Heat-bath dynamics of sequences of 5 letters with forbidden neighbours

Each site of an infinite chain holds one of a, b, c, d, e. There may be no string ae, bd, be, cd, ce, db, dc, ea, eb or ec. All allowed configurations have equal weight. At rate 1 each site is redrawn given all the others. Bound the generator's gap Δ in equilibrium.

All bounds are rounded outwards (lower ones down, upper ones up). The percentage width comes from the printed bounds, as does the percentage after “at least”, which is rounded down.

Minus the generator is H = Σhᵢ, with projectors hᵢ = 1 − (conditional average over site i). In each context, with a dot for that site, the odds of a:b:c:d:e are
1:1:1:1:0 in a·a
1:1:1:0:0 in a·b a·c b·a b·b b·c c·a c·b c·c
1:0:0:1:0 in a·d d·a
1:0:0:1:1 in d·d
0:0:0:1:1 in d·e e·d e·e
Elsewhere its value is forced.
The moves connect all fillings of 3 or more sites, so only constants are invariant.

H² is H plus anticommutators, and only nearby ones can be negative. They obey {hᵢ,hⱼ} ≥ −c(hᵢ + hⱼ), with c the largest canonical correlation below 1 between the two sites, given the rest. The leading cases, one for each nonzero value:
context | joint weights | c²
a··a | [[1,1,1,1,0], [1,1,1,0,0], [1,1,1,0,0], [1,0,0,1,0], [0,0,0,0,0]] | 144x² − 49x + 1 = 0, x = (49 + 5√73)/288
a··b | [[1,1,1,0,0], [1,1,1,0,0], [1,1,1,0,0], [1,0,0,0,0], [0,0,0,0,0]] | 1/6
a··d | [[1,0,0,1,0], [1,0,0,0,0], [1,0,0,0,0], [1,0,0,1,1], [0,0,0,0,0]] | (8x − 1)(3x − 1) = 0, x = 1/3
a··e | [[0,0,0,1,0], [0,0,0,0,0], [0,0,0,0,0], [0,0,0,1,1], [0,0,0,0,0]] | 1²/(1·2·2·1) = 1/4
So c ≤ 0.578: H² ≥ (1 − 2c)H has coefficient −0.156 and fails.

The transfer matrix on a, b, c, d, e is [[1,1,1,1,0], [1,1,1,0,0], [1,1,1,0,0], [1,0,0,1,1], [0,0,0,1,1]]. From x(x − 2)(x³ − 3x² − x + 1) = 0 its top eigenvalue is 3.214, with eigenvector (1, 0.8235, 0.8235, 0.5673, 0.2562). Unrounded, these give P(aa) = 0.113, P(ab) = 0.0934, P(ac) = 0.0934, P(ad) = 0.0643, P(ba) = 0.0934, P(bb) = 0.0769, P(bc) = 0.0769, P(ca) = 0.0934, P(cb) = 0.0769, P(cc) = 0.0769, P(da) = 0.0643, P(dd) = 0.0365, P(de) = 0.0165, P(ed) = 0.0165, P(ee) = 0.00744, which add up to 1 before rounding.

Upper bounds. A test function Σₓe^(ikx)uₓ gives Δ ≤ f/S, its Dirichlet form over its variance, per site. Below, [w] is 1 where the string w occurs and 0 elsewhere. For u = [e] at k = 0, f sums probability × rate × |change|² over one direction of each move that contributes: d(e→a)d 0.01135 × 1/3 × 1; d(e→d)d 0.01135 × 1/3 × 1; d(e→d)e 0.005127 × 1/2 × 1; e(e→d) 0.007442 × 1/2 × 1. S is the Fourier sum of the covariances at all distances, and both come from unrounded values. The best few distinct bounds from each length of string, with k the best multiple of π/2 or π/3 for each u:
u | mean | covariance at distance 0, 1, … | k | S | f | Δ ≤
[d] | 0.117 | 0.104, 0.0227, 0.0203 | 0 | 0.249 | 0.0603 | 0.243
[e] | 0.0239 | 0.0234, 0.00687, 0.00406 | 0 | 0.05744 | 0.01385 | 0.242
[b] − [d] | 0.130 | 0.348, 0.0965, 0.0560 | 0 | 0.8313 | 0.2457 | 0.296
[b] − [e] | 0.223 | 0.221, 0.0345, 0.0266 | 0 | 0.4259 | 0.1816 | 0.427
[ad] | 0.0643 | 0.0602, −0.00414, 0.00209 | 0 | 0.0557 | 0.0340 | 0.611
[de] | 0.0165 | 0.0162, −0.000272, 0.00132 | 0 | 0.0224 | 0.00873 | 0.390
Optimizing u on 2, 3, 4 sites (10, 32, 102 parameters, 0.04 s) gives Δ ≤ 0.0905, 0.0829, 0.0804 at k = 0.

Lower bounds. Let εₘ be the least nonzero level of m consecutive terms with the worst fixed boundary. Terms more than 1 apart commute, so their products are ≥ 0, and ‖h‖ ≤ 1. Squaring the block and adding its translates, as Knabe did, then gives Δ ≥ (mεₘ − 1)/(m − 1), which no length below makes positive. A semidefinite program also finds a γ for which H² − γH splits into positive m-term pieces and positive distant products, so Δ ≥ γ.
m | largest matrix | εₘ ≥ | that boundary | unknowns in the program | γ | seconds
2 | 12 | 0.4226 | a…d | 38 | fails (≈ −0.14) | 0.04
3 | 39 | 0.2208 | a…d | 509 | fails (≈ −0.077) | 0.3
4 | 125 | 0.1634 | a…d | 5588 | 0.0220 | 42
5 | 402 | 0.1240 | d…d | – | not run | 0.5

So 0.0220 ≤ Δ ≤ 0.0804, a width of 73% of the upper bound. The level ε₅ exceeds Δ by at least 54%.